Squares of differential operators for a quartic dispersion

(a) On the line, with p = −i d/dx, let H = p⁴ + 4px²p + 2x⁴. Enclose E₀, the infimum of ⟨H⟩.
(b) As in (a), with H = p⁴ + 4px²p + 4x⁴.
(c) As in (a), with H = p⁴ + 4px²p + 6x⁴.

Bounds are rounded outwards (lower ones down, upper ones up). Gaps and percentages come from the rounded numbers as printed.

(a) H is real, so take ψ real. Products are reduced by parts: ∫fψψ′ = −½∫f′ψ², ∫fψ′ψ″ = −½∫f′ψ′² and ∫fψψ″ = ∫(½f″ψ² − fψ′²).

The squares
  ‖ψ″ − (7/5)x²ψ + (6/5)ψ‖² = ⟨p⁴ + (14/5)px²p − (12/5)p² + (49/25)x⁴ − (84/25)x² − 34/25⟩
  (1/25)‖x²ψ − (1/2)ψ‖² = ⟨(1/25)x⁴ − (1/25)x² + 1/100⟩
  (6/5)‖xψ′‖² = ⟨(6/5)px²p⟩
  (12/5)‖ψ′ + (7/6)xψ‖² = ⟨(12/5)p² + (49/15)x² − 14/5⟩
  (2/15)‖xψ‖² = ⟨(2/15)x²⟩
add up to ⟨H − 83/20⟩, so E₀ ≥ 83/20 = 4.15.

Mixing xψ′ into the squares does better:
  ‖ψ″ + (7/5)x²ψ + (13/5)xψ′ + (4/3)ψ‖² = ⟨p⁴ + (99/25)px²p − (79/15)p² + (49/25)x⁴ − (539/75)x² + 10/9⟩
  (1/25)‖x²ψ + (2/3)xψ′ − (5/6)ψ‖² = ⟨(4/225)px²p + (1/25)x⁴ − (11/75)x² + 1/20⟩
  (1/45)‖xψ′ − (1/2)ψ‖² = ⟨(1/45)px²p + 1/60⟩
  (79/15)‖ψ′ + (93/79)xψ‖² = ⟨(79/15)p² + (2883/395)x² − 31/5⟩
  (41/1185)‖xψ‖² = ⟨(41/1185)x²⟩
These add up to ⟨H − 226/45⟩, so E₀ ≥ 226/45 > 5.022.

The state e^(−5x²/8) has ⟨p⁴⟩ = 75/64, ⟨px²p⟩ = 3/4 and ⟨x⁴⟩ = 12/25, so E₀ ≤ 75/64 + 3 + 24/25 = 8211/1600 < 5.132.

So 5.022 ≤ E₀ ≤ 5.132, a gap of 3.5% of the height above the least value of H's Weyl symbol (3.10). Numerically (uncertified) E₀ ≈ 5.1048. On the same scale the lower bounds 4.150 and 5.022 miss it by 31% and 2.7%, and the upper by 0.88%.

(b) The squares
  ‖ψ″ − 2x²ψ + (4/3)ψ‖² = ⟨p⁴ + 4px²p − (8/3)p² + 4x⁴ − (16/3)x² − 20/9⟩
  (8/3)‖ψ′ + (11/8)xψ‖² = ⟨(8/3)p² + (121/24)x² − 11/3⟩
  (7/24)‖xψ‖² = ⟨(7/24)x²⟩
add up to ⟨H − 53/9⟩, so E₀ ≥ 53/9 > 5.888.

The state e^(−3x²/4) has ⟨p⁴⟩ = 27/16, ⟨px²p⟩ = 3/4 and ⟨x⁴⟩ = 1/3, so E₀ ≤ 27/16 + 3 + 4/3 = 289/48 < 6.021.

So 5.888 ≤ E₀ ≤ 6.021, a gap of 3.3% of the height above the least value of H's Weyl symbol (4.00). Numerically (uncertified) E₀ ≈ 6.0000. On the same scale the lower bound misses it by 2.8%, and the upper by 0.53%.

(c) The squares
  ‖ψ″ − 2x²ψ + (3/2)ψ‖² = ⟨p⁴ + 4px²p − 3p² + 4x⁴ − 6x² − 7/4⟩
  2‖x²ψ − (1/4)ψ‖² = ⟨2x⁴ − x² + 1/8⟩
  3‖ψ′ + (3/2)xψ‖² = ⟨3p² + (27/4)x² − 9/2⟩
  (1/4)‖xψ‖² = ⟨(1/4)x²⟩
add up to ⟨H − 49/8⟩, so E₀ ≥ 49/8 = 6.125.

Mixing xψ′ into the squares does better:
  ‖ψ″ + (61/25)x²ψ + (74/25)xψ′ + (38/25)ψ‖² = ⟨p⁴ + (2426/625)px²p − 6p² + (3721/625)x⁴ − (8906/625)x² + 1682/625⟩
  (29/625)‖x²ψ + (36/29)xψ′ − (18/29)ψ‖² = ⟨(1296/18125)px²p + (29/625)x⁴ − (144/625)x² + 972/18125⟩
  (34/725)‖xψ′ − (1/2)ψ‖² = ⟨(34/725)px²p + 51/1450⟩
  6‖ψ′ + (233/150)xψ‖² = ⟨6p² + (54289/3750)x² − 233/25⟩
  (11/3750)‖xψ‖² = ⟨(11/3750)x²⟩
These add up to ⟨H − 327/50⟩, so E₀ ≥ 327/50 = 6.54.

The state e^(−3x²/4) has ⟨p⁴⟩ = 27/16, ⟨px²p⟩ = 3/4 and ⟨x⁴⟩ = 1/3, so E₀ ≤ 27/16 + 3 + 2 = 107/16 < 6.688.

So 6.540 ≤ E₀ ≤ 6.688, a gap of 3.2% of the height above the least value of H's Weyl symbol (4.67). Numerically (uncertified) E₀ ≈ 6.6677. On the same scale the lower bounds 6.125 and 6.540 miss it by 12% and 2.7%, and the upper by 0.43%.